Quantum Max Cut on a 3-regular graph with 10 vertices and 15 edges, with weights

On 10 qubits, hᵢⱼ = (1 − SWAPᵢⱼ)/2 projects on a singlet. Bound the top eigenvalue λ of Σ w hᵢⱼ over the 15 edges:
w = 2 on 1–9, 2–3, 3–4, 3–10, 4–5, 4–6, 7–10, 8–9, 9–10
w = 1 on 1–2, 1–8, 2–5, 5–6, 6–7, 7–8

Bounds are rounded outwards (lower ones down, upper ones up). Percentages come from the printed bounds, and the share of λ that the matching achieves is rounded down.

Any state's score bounds λ from below. A maximum cut, {1,3,5,6,8,10} | {2,4,7,9}, misses 1–8, 3–10, 5–6, and scores 20/2 as a product state. Singlets on the matching 1–9, 2–3, 4–6, 7–10 leave 1/4 on the other edges, and score 8 + 16/4 = 12.

From above, a star of d edges has Σh ≤ (d+1)/2, so the positive parts of 2⟨h⟩ − 1 form a fractional matching. Its dual, yᵢ + yⱼ ≥ w with y = 3/2 on {3,4,9,10} and 1/2 on {1,2,5,6,7,8}, gives λ ≤ (24 + 9)/2 = 16.5.

Squares of Hermitian operators are nonnegative, and expand by h² = h and {hᵢⱼ, hᵢₖ} = (hᵢⱼ + hᵢₖ − hⱼₖ)/2. Images are under (1 6)(2 7)(3 10)(4 9)(5 8).
  (2 − (h₁,₂ + h₂,₃ + h₂,₅))² = 4 − 2(h₁,₂ + h₂,₃ + h₂,₅) − 0.5(h₁,₃ + h₁,₅ + h₃,₅), weight 127, 2 images
  (9 − 5(h₂,₃ + h₃,₁₀) − 4h₃,₄)² = 81 − 42.5(h₂,₃ + h₃,₁₀) − 36h₃,₄ − 10(h₂,₄ + h₄,₁₀) − 12.5h₂,₁₀, weight 6, 2 images
  (7 − 4(h₁,₉ + h₈,₉) − 3h₉,₁₀)² = 49 − 26(h₁,₉ + h₈,₉) − 21h₉,₁₀ − 8h₁,₈ − 6(h₁,₁₀ + h₈,₁₀), weight 14, 2 images
  (3 − 2(h₁,₈ + h₁,₉ + h₈,₉))² = 9 − 6(h₁,₈ + h₁,₉ + h₈,₉), weight 24, 2 images
The weighted sum is ≥ 0, with constant 2×127×4 + 2×6×81 + 2×14×49 + 2×24×9 = 3792. Dropping non-edges, each coefficient of −h should reach 255w:
  1–2, 6–7: 127×2 = 254, short by 1 each
  1–8, 5–6: 14×8 + 24×6 = 256
  1–9, 4–6: 14×26 + 24×6 = 508, short by 2 each
  2–3, 7–10: 127×2 + 6×42.5 = 509, short by 1 each
  2–5, 7–8: 127×2 = 254, short by 1 each
  3–4, 9–10: 6×36 + 14×21 = 510
  3–10: 2×6×42.5 = 510
  4–5, 8–9: 14×26 + 24×6 = 508, short by 2 each
Since h ≤ 1, λ ≤ (3792 + 14)/255 < 14.9255.

Diagonalization certifies 13.7903 ≤ λ ≤ 13.7904. Measured from the lower end, the stars are 20% off and these squares 8.2%. At level k of a hierarchy, a semidefinite program finds the best sum of squares of degree-k polynomials in Paulis or swaps:
  Pauli level 1 (25 moments): λ ≤ 19.4622, 41% off
  swap level 1 (355 moments): λ ≤ 14.2486, 3.3% off
  Pauli level 2 (355 moments, 0.2 s): λ ≤ 13.9667, 1.3% off
  swap level 1 plus products of two edges (1277 moments, 2 s): λ ≤ 13.7920, 0.012% off

Uncertified ⟨h⟩ at swap level 1 (in brackets, the top eigenstate), for one edge of each symmetry class: 0.56 (0.42) on 1–2, 0.17 (0.07) on 1–8, 0.58 (0.56) on 1–9, 0.69 (0.81) on 2–3, 0.66 (0.61) on 2–5, 0.61 (0.59) on 3–4, 0.58 (0.36) on 3–10, 0.70 (0.76) on 4–5. The relaxation puts 7.520 on the 21 pairs within {1,2,3,7,8,9,10}, where a total spin ≥ 1/2 allows (7 − 1)(7 + 3)/8 = 7.5. That constraint with its symmetry images gains almost nothing.

Total spin 5 scores 0. For each lower total spin S, the top eigenvalue, and its bound from swap level 1 with ⟨hS²⟩ = S(S+1)⟨h⟩ imposed:
  S = 4, irrep [9,1], dimension 10 − 1 = 9: 5.034; bound 5.037
  S = 3, irrep [8,2], dimension 45 − 10 = 35: 9.155; bound 9.373
  S = 2, irrep [7,3], dimension 120 − 45 = 75: 11.651; bound 12.354
  S = 1, irrep [6,4], dimension 210 − 120 = 90: 13.790; bound 14.073
  S = 0, irrep [5,5], dimension 252 − 210 = 42: 13.659; bound 14.063
Only S = 0 and 1 have bounds reaching λ.

By the printed squares alone, the matching achieves 12/14.9255 ≥ 80.3% of λ.